Error bounds on the spin population of H in triplet TiH⁺

TiH⁺ has a bond of 1.70 Å, with z pointing from Ti to H. Ĥ is the Coulomb Hamiltonian of 4 electrons (18 more are frozen) in 7 orbitals: 6σ² 1δ¹ 3π¹ of Hartree–Fock (ROHF) in def2-TZVP, and the 4 virtual combinations closest to the MINAO space. Its rounded integrals define a finite-basis problem, not the continuum one. Energies are in mEh, with totals counted from E(ROHF) = −848.724 Eh. The spin-averaged Fock levels are 6σ −587 (69% on H), 1δ −317/−40, 3π −307/−53, 7σ −173 (94% on Ti) and 8σ 25 (78% on Ti). Percentages are uncertified weights of orbitals on atoms and, below, of vectors in excitations i → a of the ROHF determinant (only the largest are listed).

ψ is the lowest of 55 ³B₂ states (in C₂v), and A is the spin population of H, n↑ − n↓ on that atom for the largest S_z. Operators are projected on these states. Atomic orbitals are the valence MINAO functions, projected on the active orbitals and Löwdin-orthogonalized. Enclose ⟨A⟩ in ψ from the means E, a and standard deviations σ, Δ of Ĥ, A in trial states φ: Ritz vectors in the Hartree–Fock determinant's Krylov spaces. A sharp floor under the second level may be used. Bounds are rounded outwards. Widths are taken from the printed bounds; other table entries, intermediate steps and diagnostics use unrounded values.

As an exception, ratios quoted in the text come from the printed numbers. Bounds on sin θ and the margin after ± are rounded up, and the worst-case cos θ down.

The one-electron matrix of n↑ has the rounded eigenvalues 0 (×6), 1. Filling the unrounded ones from either end with 3 up spins and 1 down spin gives A₋ = −1 ≤ A ≤ A₊ = 1. The determinant's Δ² = 0.459² is 74% 6σ → 8σ, 19% 6σ → 7σ and 6.4% 6σ → 1δ, and its σ² = 87.0² is 57% 6σ² → 8σ², 13% 6σ² → 7σ 8σ and 9.0% 6σ² → 1δ 8σ. The second ³B₂ level (62% other fillings of 1δ¹ 3π¹), rounded down, is β = −1. A verified Cholesky factorization of Ĥ − β plus a rank-one term proves that only ψ lies below it (this step needs the whole matrix, and is not timed below).

Write ψ = φ cos θ + χ sin θ, with χ ⊥ φ. Any admixture of levels above β adds to the spread of φ's energy, so (Temple, Eckart) tan θ ≤ σ/(β − E), which for Krylov 6 is 7.134/(−1 + 15.9): at worst, sin θ = 0.432 and cos θ = 0.9018. If B ⪰ 0 has mean b in φ, Cauchy–Schwarz gives ⟨B⟩ ≥ ⟨ψ|B|φ⟩²/b ≥ (b cos θ − Δ sin θ)²/b for a positive bracket (Weinhold). Here a = −0.053 and Δ = 0.4875. For B = A + 1 the bracket is 0.947×0.9018 − 0.4875×0.432 = 0.643, so ⟨A⟩ ≥ −1 + 0.643²/0.947 ≈ −0.57. For B = 1 − A the bracket is 1.053×0.9018 − 0.4875×0.432 = 0.739, so ⟨A⟩ ≤ 1 − 0.739²/1.053 ≈ 0.49. Without Δ, the bound a ± (A₊ − A₋) sin θ = −0.053 ± 0.863 is 1.6 times as wide.

The same steps for each trial state, with the milliseconds taken to find it, give:
φ | dimension | ms | E | σ | a | Δ | sin θ ≤ | lower | upper
ROHF | 1 | <0.1 | 0.0 | 87.0 | 0.000 | 0.459 | no bound, as E > β | – | –
Krylov 2 | 2 | 0.2 | −9.9 | 30.4 | −0.014 | 0.497 | 0.960 | A₋ | A₊
Krylov 4 | 4 | 0.3 | −14.2 | 17.4 | −0.061 | 0.493 | 0.797 | −0.97 | 0.95
Krylov 6 | 6 | 0.4 | −15.9 | 7.13 | −0.053 | 0.487 | 0.432 | −0.57 | 0.49
Krylov 8 | 8 | 0.5 | −16.3 | 6.37 | −0.041 | 0.497 | 0.384 | −0.50 | 0.44
Krylov 12 | 12 | 0.7 | −16.9 | 2.23 | −0.051 | 0.492 | 0.139 | −0.20 | 0.11
Krylov 16 | 16 | 0.9 | −16.9 | 0.0768 | −0.0484 | 0.493 | 0.00483 | −0.0532 | −0.0436

⟨A⟩ is negative, as Krylov 16 is the first to prove, which no single ROHF determinant can reproduce. The width at Krylov 16 is 20% of 0.0484, the distance from ROHF's 0 to the uncertified true −0.0484.

Diagonalization (uncertified) gives E₀ = −16.90 and ⟨A⟩ = −0.04843, and locates the slack. For some of the trial states, the table compares the bound on sin θ that an exact E₀ would allow with the true value, and then shows what the error χ is made of and how much it changes ⟨A⟩:
φ | E − E₀ | Eckart's √((E − E₀)/(β − E₀)) | true sin θ | χ | unsigned cosine of χ and (A − a)φ | linear term, sin 2θ ⟨χ, Aφ⟩ | ⟨A⟩ − a
Krylov 6 | 0.98 | 0.25 | 0.23 | 95% doubles | 0.018 | 0.0039 | 0.0041
Krylov 8 | 0.58 | 0.20 | 0.17 | 95% doubles | 0.039 | −0.0066 | −0.0073
Krylov 12 | 0.013 | 0.029 | 0.0084 | 35% doubles | 0.27 | 0.0023 | 0.0023
Krylov 16 | 1.8×10⁻⁵ | 0.0011 | 0.00029 | 44% singles | 0.15 | −4.3×10⁻⁵ | −4.3×10⁻⁵

At Krylov 8, the bound on sin θ is 2.3 times the truth: it allows for an error only 15.9 above E₀, while the root-mean-square excitation is 37.2. For Krylov 8, (A − a)φ is 90% singles and χ mainly doubles, and taking the two as parallel overstates the linear term 26-fold.

With Krylov 16's sin θ ≤ 0.00483, other observables are bounded too:
observable | range | ROHF | a | Δ | lower | upper
inverse-distance sum at H, Σ1/r over the active electrons, with r measured from the H nucleus (in a₀⁻¹) | [1.03, 2.71] | 2.2385 | 2.1946 | 0.438 | 2.1903 | 2.1989
electron repulsion, Σ1/r_ij over pairs of the 4 active electrons (in Eh) | [1.56, 3.68] | 2.4577 | 2.4311 | 0.245 | 2.4286 | 2.4335

Varying Ti–H, with new orbitals, Krylov 16 gives:
Ti–H | β − E | σ | sin θ ≤ | range | a | Δ | lower | upper
1.50 Å | 15 | 0.0808 | 0.00526 | [−1, 1] | −0.046 | 0.499 | −0.052 | −0.040
1.70 Å | 16 | 0.0768 | 0.00483 | [−1, 1] | −0.0484 | 0.493 | −0.0532 | −0.0436
1.90 Å | 17 | 0.102 | 0.00602 | [−1, 1] | −0.056 | 0.498 | −0.063 | −0.049
2.00 Å | 17 | 0.153 | 0.00893 | [−1, 1] | −0.062 | 0.503 | −0.072 | −0.053